Barta bounds for the 4fπ level of LiHe⁴⁺ at R = 1.5

An electron in ℝ³ has H = −½Δ − 3/r_A − 2/r_B in atomic units, with A and B fixed 1.5 apart. With ξ = (r_A+r_B)/1.5 and η = (r_B−r_A)/1.5, 4fπ is ρe^(iφ)f(ξ)g(η), in cylindrical ρ and φ, where f has no node and g has 2 nodes. We enclose its energy E without any integral.

Bounds are rounded outwards (lower ones down, upper ones up). Gaps come from the printed bounds.

For E = −(8/9)p², 2r_Ar_B(H−E) acts on fg as the sum of
X = −(ξ²−1)∂² − 4ξ∂ + p²(ξ²−1) − 7.5ξ and Y = −(1−η²)∂² + 4η∂ + p²(1−η²) − 1.5η.
X's lowest eigenvalue α and Y's third β grow with p and cancel at 4fπ, so α + β ≥ 0 at some p proves E ≥ −(8/9)p². Barta's inequality, applied between the nodes, keeps them within the ranges of Xf/f and Yg/g for trial functions with the right numbers of nodes. These ratios have poles unless Xf and Yg vanish at the nodes.

From below, take p = 0.956, t = (ξ−1)/(ξ+1) in [0,1), and f = (ξ+1)^(1.923) e^(−0.956ξ)h(t). Then Xf/f has the term (1.912×3.923 − 7.5)ξ ≥ 0.000776, and the rest is −7.5228 − 5.6209t − [t(1−t)²h″ + (2 − 1.978t − 3.846t²)h′]/h. Put h = exp(∫v dt) with v = 0.878. That makes the rest
−9.2788 − 4.6551t + 4.9186t² − 0.7709t³,
whose turning and end values are −9.2788 at t = 0, −10.4797 at 0.54 and −9.7862 at 1. Adding the ξ term's 0.000776, α ≥ −10.479.
Put g = (η+0.402)(η−0.502)exp(∫v dη) with v = ℓ + (η+0.402)(η−0.502)(−0.004 − 0.001η), where ℓ ≈ 0.1867 + 0.0983η has the least degree that makes Yg vanish at −0.402 and 0.502. Then Yg/g = 0.9139 − 1.5η − 0.9139η² − (1−η²)(0.1340 + 0.0293η + 0.0053η² − 0.0011η³ − 0.0002η⁴ + (8×10⁻⁶)η⁵ + (1×10⁻⁶)η⁶) + 4η(0.1875 + 0.0989η − 0.0039η² − 0.001η³) − (−9.7247 − 0.7824η − 0.3979η² + 0.0158η³ + 0.004η⁴), the last bracket coming from differentiating the factor (η+0.402)(η−0.502). That is
10.5046 + 0.0032η + 0.0082η² − 0.001η³ − 0.0025η⁴ − 0.0012η⁵ − 0.0002η⁶ + (8×10⁻⁶)η⁷ + (1×10⁻⁶)η⁸,
whose turning and end values are 10.5090 at η = −1, 10.5043 at −0.19, 10.5112 at 0.996 and 10.5112 at 1. So β ≥ 10.504, α + β ≥ 0.025, and E ≥ −(8/9)(0.956)² ≥ −0.8124. Here and below, coefficients are shown rounded, but each step and value uses the exact ones.

From above, take p = 0.9, and f = (ξ+1)^(2.16) e^(−0.9ξ)h(t). Then Xf/f has the term (1.8×4.16 − 7.5)ξ ≤ −0.012, and the rest is −8.208 − 6.826t − [t(1−t)²h″ + (2 − 1.28t − 4.32t²)h′]/h. Put h = exp(∫v dt) with v = 1.2. That makes the rest
−10.608 − 6.730t + 8.064t² − 1.44t³,
whose turning and end values are −10.608 at t = 0, −12.140 at 0.48 and −10.714 at 1. Adding the ξ term's −0.012, α ≤ −10.62.
Put g = (η+0.4)(η−0.5)exp(∫v dη) with v ≈ 0.187 + 0.071η, which makes Yg vanish at −0.4 and 0.5. Then Yg/g = 0.81 − 1.5η − 0.81η² − (1−η²)(0.105 + 0.026η + 0.005η²) + 4η(0.187 + 0.071η) − (−9.813 − 0.762η − 0.282η²)
= 10.518 − 0.017η − 0.145η² + 0.026η³ + 0.005η⁴,
whose turning and end values are 10.368 at η = −1, 10.518 at −0.06 and 10.387 at 1. So β ≤ 10.52, α + β ≤ −0.1, and E ≤ −(8/9)(0.9)² ≤ −0.720.

At p = 0.956, α's floor −10.479 becomes −13.15 without the coefficient 0.878. At p = 0.956, β's floor 10.504 becomes 9.22 with the node −0.402 at −0.452, 8.28 with the node −0.402 at −0.352, 7.86 with the node 0.502 at 0.452, 8.96 with the node 0.502 at 0.552, 10.494 without the coefficient −0.004 and 10.503 without the coefficient −0.001. Without (ξ+1)^(1.923), Xf/f would fall like −3.676ξ and give no bound.

Tuning p, the nodes and the polynomials in the two exponents, of the listed degrees in t and η, gives these bounds on E. It starts from a fit to the finite-difference results below. The slack is how far the floors lie under α and β at the true p.
degrees | lower | upper | gap/(−E) | slack under α, β | time
0, 2 | −0.974 | −0.512 | 57% | 3, 0.009 | 50 ms
0, 3 | −0.973 | −0.512 | 57% | 3, 0.0008 | 60 ms
1, 4 | −0.811 | −0.735 | 9.4% | 0.07, 6×10⁻⁵ | 80 ms
1, 5 | −0.811 | −0.735 | 9.4% | 0.07, 5×10⁻⁶ | 90 ms
2, 6 | −0.8076 | −0.8040 | 0.45% | 0.02, <10⁻⁶ | 90 ms
3, 8 | −0.80650 | −0.80574 | 0.094% | 0.001, <10⁻⁶ | 0.1 s
4, 10 | −0.806438 | −0.806365 | 0.0091% | 0.0005, <10⁻⁶ | 0.1 s

Finite differences, uncertified, give E ≈ −0.806407 and α = −β ≈ −10.50, with g vanishing at η ≈ −0.402 and 0.502.